Exactly solvable pieces for the spin-1/2 Heisenberg model on a modulated body-centred cubic lattice, J = (1, −1, 1/4)

Spins 1/2 sit on an infinite body-centred cubic lattice with a periodic pattern of couplings. Its 3D cell has four sites (A1 to A4), and A2(0,1,0) is A2 shifted by (0,1,0) cells. Each cell's 16 bonds form three symmetry classes:
class 1, J₁ = 1: A1–A2, A1–A3, A2–A4, A3–A4 (making squares)
class 2, J₂ = −1: A1–A2(0,1,0), A1–A3(1,1,1), A2–A4(1,1,1), A3–A4(0,1,0) (making squares)
class 3, J₃ = 1/4: A1–A2(−1,0,0), A1–A2(0,1,1), A1–A3(0,0,1), A1–A3(0,1,1), A2–A4(1,0,0), A2–A4(1,1,0), A3–A4(0,0,−1), A3–A4(1,1,0) (making sheets)
H = Σ J Sᵢ·Sⱼ counts each bond once, with ħ = 1. Bound the ground-state energy per site, e.

Decimal bounds are rounded outwards (lower ones down, upper ones up). Gaps and percentages come from the printed numbers.

Let cₖ be the mean of ⟨S·S⟩ over class k. The classes have 1, 1 and 2 bonds per site, so e = c₁ − c₂ + (1/2)c₃. An operator inequality on a small piece, averaged over its symmetry copies, constrains c₁, c₂ and c₃ in any state. Minimizing e under such constraints gives a lower bound. A piece's sites are numbered as listed, and a sum of spins shares its letter with its quantum number.

Single bonds allow −3/4 ≤ c₁, c₂, c₃ ≤ 1/4, so e ≥ −11/8, with the optimum c = (−3/4, 1/4, −3/4).

Stars.
(a) On the three-arm star {A1, A2, A3, A2(−1,0,0)}, K = S₂+S₃+S₄ and T = S₁+K give S₁·K = (1/2)T(T+1) − (1/2)K(K+1) − 3/8, with minimum −5/4 at (K, T) = (3/2, 1) (next −3/4 at (1/2, 0), then 1/4 at (1/2, 1)). Its bonds 1–2, 1–3 (class 1) and 1–4 (class 3) give 2c₁ + c₃ ≥ −5/4, which the last optimum's −9/4 violates.
By c₂ ≤ 1/4 and (a), e = (−c₂) + (1/2)(2c₁ + c₃) ≥ −1/4 − 5/8 = −7/8, now at c = (−1/2, 1/4, −1/4).

Complete multipartite pieces.
(b) On the complete bipartite graph of 2 + 3 sites {A1, A4, A2, A3, A2(−1,0,0)}, K = S₁+S₂, L = S₃+S₄+S₅ and T = K+L give K·L = (1/2)T(T+1) − (1/2)L(L+1) − (1/2)K(K+1), with minimum −5/2 at (K, L, T) = (1, 3/2, 1/2) (next −1 at (1, 1/2, 1/2) and (1, 3/2, 3/2)). Its bonds 1–3, 1–4, 2–3, 2–4 (class 1) and 1–5, 2–5 (class 3) give 4c₁ + 2c₃ ≥ −5/2, which the last optimum's −5/2 just meets.
They gain nothing, as c = (−1/2, 1/4, −1/4) still satisfies all 15 inequalities kept for these pieces. The others aren't listed here.

Trial states give upper bounds.
Put A2 and A3 down and A1 and A4 up, reversing with each step along the second axis. Then 4 of 4, 0 of 4 and 4 of 8 bonds are antiparallel, so c = (−1/4, 1/4, 0) and e ≤ −1/2 = −0.5.
On each antiparallel bond of class 1, with i up and j down, now apply exp(−2iθ SˣᵢSʸⱼ), and write s = sin θ, u = cos θ. These gates commute, and a partner of spin S shortens a site's mean spin by u^(2S). Summing 2S over a site's partners gives m = 2. With g = uᵐ⁻¹, a gated bond's ⟨S·S⟩ is multiplied by gᵢgⱼ + s(gᵢ + gⱼ), and any other's by u^(2S) for each partner that its ends don't share:
  c₁ = −(1/4)u² − (1/2)su
  c₂ = (1/4)u⁴
  c₃ = 0
At s = 0.3, c ≈ (−0.3706, 0.2070, 0) and e ≤ −0.5776.
Or isolate the square {A1, A4, A2, A3}, repeated in every cell. Rotation-averaged ground states make all other bonds vanish. On {A1, A4, A2, A3}, K = S₁+S₂, L = S₃+S₄ and T = K+L give K·L = (1/2)T(T+1) − (1/2)L(L+1) − (1/2)K(K+1), with minimum −2 at (K, L, T) = (1, 1, 0). So e ≤ (−2)/4 = −1/2 = −0.5.

Each row keeps the pieces above it, except in the last column. Gaps run from the exact fractions above to the −0.5776 of the gated state, relative to its magnitude.
pieces added | inequalities kept for these pieces (the strongest for each left side) | e ≥ | gap | e ≥ from these and single bonds
single bonds | 6 | −1.3750 | 138% | −1.3750
stars | 18 | −0.8750 | 51% | −0.8750
complete multipartite pieces | 15 | −0.8750 | 51% | −0.8750
The last column also rests on:
  for complete multipartite pieces, e = (−c₂) + (1/4)(4c₁ + 2c₃) ≥ −1/4 − 5/8 = −7/8
Of the inequalities kept in all rows together, 31 aren't printed above, as no bound in the table needs them.

So −0.8750 ≤ e ≤ −0.5776. The gated state leaves slack 0.0430 in c₂ ≤ 1/4 and 0.5088 in (a). Multiplied by 1 and 1/2, that is 14% and 86% of the gap of 0.2974. With e ≤ −0.5776, the inequalities above force c₁ ≤ 0.048; c₂ ≥ −0.048.